Bound states of a waveguide link with two leads

· ↑ ·
· A B
C D ·
↓ · ·

The lettered columns are 3, 2 and 3 wide, and the rows, from the top, 3 and 3 high. Each arrow continues its row or column to infinity. With hard walls, bound the eigenvalues λₙ of −∇² below the continuum.

Bounds are rounded outwards (lower ones down, upper ones up). Gaps and binding energies come from the printed numbers.

The leads are 2 and 3 wide, so the continuum's edge is π²/9 = 1.096623. Cutting off the leads and separating these pieces, with Neumann conditions on all sides that aren't entirely wall, can only lower any level that lies below the edge:

piece | size | hard on | levels/π²
A | 2×3 | left | (1/4)² + 0 = 1/16; too high: (1/4)² + (1/3)² = 25/144
B | 3×3 | right, bottom, top | too high: (1/6)² + (1/3)² = 5/36
CD | 5×3 | left, right | (1/5)² + 0 = 1/25; too high: (1/5)² + (1/3)² = 34/225

With two values below 1/9, at most two levels lie there. Hard walls around AB give 34/225, too high to show binding.

Cut each lead off. A hard wall at the cut raises the levels. A Robin wall with the coefficient κ = √(t − ε), where t is that lead's threshold, can only lower any level that lies below the energy ε. With ε at the edge, finite elements (Lehmann–Goerisch from below, Ritz from above) bracket the count:

lead kept, in widths | Robin levels ≥ | hard levels ≤ | count | time
0 | 0.9306, 1.308 | 1.326 | 0 to 1 | 0.2 s
1/2 | 1.004, 1.307 | 1.127 | 0 to 1 | 0.2 s
3/2 | 1.030, 1.239 | 1.052, 1.310 | 1 | 0.2 s

Putting ε at the level gives the lower bound below, and trial tails that decay at the rate κ give the upper one. Binding is the edge minus the upper bound.

n | widest lead's κ | lower | upper | binding/edge | gap/binding
1 | 0.2397 | 1.03910 | 1.03913 | 5.24% | 0.052%

So exactly one level lies below the edge. The maps give the trial probabilities in percent (uncertified).

n = 1, with 37% in the leads:
 ·  1  1
49 12  ·